Ranking 5 shapes of H₅⁴⁺

Shape I: Sites 1–5 are fixed at (0,0,0), (0,1,1), (1,0,1), (1,1,2) and (2,2,2), in units of 3.5/√2.
Shape II: Sites 1–5 are fixed at (0,1,0), (0,1,2), (1,0,0), (1,1,1) and (2,2,1), in units of 3.5/√2.
Shape III: Sites 1–5 are fixed in the xy plane at (0,1), (1,0), (2,1), (3,0) and (4,1), with x in units of 1.75 and y in units of 1.75√3.
Shape IV: Sites 1–5 are fixed at (0,0,1), (1,1,0), (1,1,2), (2,2,1) and (2,2,3), in units of 3.5/√3.
Shape V: Sites 1–5 are fixed at (0,0,1), (0,1,0), (0,2,1), (1,0,2) and (2,1,2), in units of 3.5/√2.
Each site holds a proton. An electron in ℝ³ has H = −½Δ − Σ Zᵢ/rᵢ in atomic units, Zᵢ being the 5 charges and rᵢ its distances to them. How do I, II, III, IV and V rank by the ground energy E, and by E + U with the nuclear repulsion U?

Bounds are rounded outwards (lower ones down, upper ones up). Differences and the percentage come from the printed bounds.

First, each one's point group, its repulsion, and the upper bound from an atomic orbital exp(−Zᵢrᵢ) on the best site:
I (Cs): U = 6/3.5 + 3/√36.75 + 1/√73.5 is in [2.32579, 2.32580]. Site 2 feels the potential 3/3.5 + 1/6.06 ≈ 1.02, and gives E ≤ −1.51.
II (C₁): U = 5/3.5 + 1/√24.5 + 4/√36.75 is in [2.29043, 2.29044]. Site 4 feels the potential 4/3.5 ≈ 1.14, and gives E ≤ −1.63.
III (C₂v): U = 7/3.5 + 2/√36.75 + 1/7 is in [2.47277, 2.47278]. Site 3 feels the potential 4/3.5 ≈ 1.14, and gives E ≤ −1.63.
IV (Cs): U = 5/3.5 + 2/√(49/3) + 1/√(98/3) + 1/√(134.75/3) + 1/7 is in [2.39047, 2.39048]. Site 3 feels the potential 3/3.5 + 1/4.04 ≈ 1.10, and gives E ≤ −1.60.
V (C₁): U = 4/3.5 + 1/√24.5 + 4/√36.75 + 1/7 is in [2.14757, 2.14758]. Site 1 feels the potential 2/3.5 + 1/4.95 + 1/6.06 ≈ 0.938, and gives E ≤ −1.43.

By Lieb's monotonicity theorem, E can't fall if none of the 10 distances shrinks.
E(III) ≤ E(I): going from one to the other stretches R₁₅ from 7 to 8.57 and R₃₅ from 3.5 to 6.06.
E(III) ≤ E(V): sending III's sites 1–5 to V's 2, 1, 3, 4, 5 stretches R₂₃ from 3.5 to 4.95, R₃₄ from 3.5 to 6.06 and R₃₅ from 3.5 to 6.06.

Write E = −k²/2. Relative to −½Δ + k²/2, each k/rᵢ has the eigenvalue 1/n on the nth shell of Sturmians (hydrogen orbitals with exponent k) about its site. Raising these to 1/(N+1) past shell N can only strengthen the attraction, and dropping them only weaken it, so finite matrices enclose E (Birman–Schwinger). The table has these enclosures, and how many of the 10 pairs they order.
N | I | II | III | IV | V | by E | by E+U | time
2 | [−2.74, −0.95] | [−2.74, −0.92] | [−2.74, −0.98] | [−2.74, −0.94] | [−2.73, −0.84] | 0 | 0 | 70 ms
4 | [−1.82, −1.41] | [−1.81, −1.42] | [−1.85, −1.50] | [−1.81, −1.45] | [−1.74, −1.26] | 0 | 0 | 90 ms
6 | [−1.70, −1.58] | [−1.705, −1.637] | [−1.751, −1.682] | [−1.707, −1.634] | [−1.58, −1.44] | 3 | 3 | 0.3 s
9 | [−1.671, −1.644] | [−1.684, −1.662] | [−1.732, −1.711] | [−1.686, −1.663] | [−1.537, −1.503] | 7 | 9 | 3.1 s

N = 9 leaves open I/II, I/IV, II/IV in E, and II/V in E + U. The ground state is invariant under its point group, and the same shells give a floor ρ under the second invariant level. So an invariant Gaussian trial function with variance σ² has Temple's E ≥ ⟨H⟩ − σ²/(ρ − ⟨H⟩).
I: 359 functions (6.2 s) give E ≤ ⟨H⟩ ≤ −1.660377 and σ² ≤ 3.13×10⁻⁵; with ρ = −1.5, E(I) ≥ −1.660377 − 3.13×10⁻⁵/0.160377 ≥ −1.66058.
II: 565 functions (8.6 s) give E ≤ ⟨H⟩ ≤ −1.675470 and σ² ≤ 2.13×10⁻⁵; with ρ = −1.47, E(II) ≥ −1.675470 − 2.13×10⁻⁵/0.20547 ≥ −1.67558.
IV: 410 functions (7.9 s) give E ≤ ⟨H⟩ ≤ −1.676829 and σ² ≤ 3.44×10⁻⁵; with ρ = −1.5, E(IV) ≥ −1.676829 − 3.44×10⁻⁵/0.176829 ≥ −1.67703.
V: 565 functions (9.0 s) give E ≤ ⟨H⟩ ≤ −1.523644 and σ² ≤ 2.64×10⁻⁵; with ρ = −1.44, E(V) ≥ −1.523644 − 2.64×10⁻⁵/0.083644 ≥ −1.52396.

With the best bounds above, the differences in E are IV − III in [0.033, 0.056], II − IV in [0.00124, 0.00156], I − II in [0.01489, 0.01521] and V − I in [0.13641, 0.13694]. So III < IV < II < I < V. The widest enclosure is 11% of the least difference between III and V, 0.18704. Despite a smaller U, II binds the electron better than I. The single orbitals wrongly put II below IV. The differences in E + U are V − II in [0.00864, 0.00909], I − V in [0.04127, 0.04182], IV − I in [0.04801, 0.04845] and III − IV in [0.027, 0.049]. So II < V < I < IV < III. II beats V although its nuclei repel more.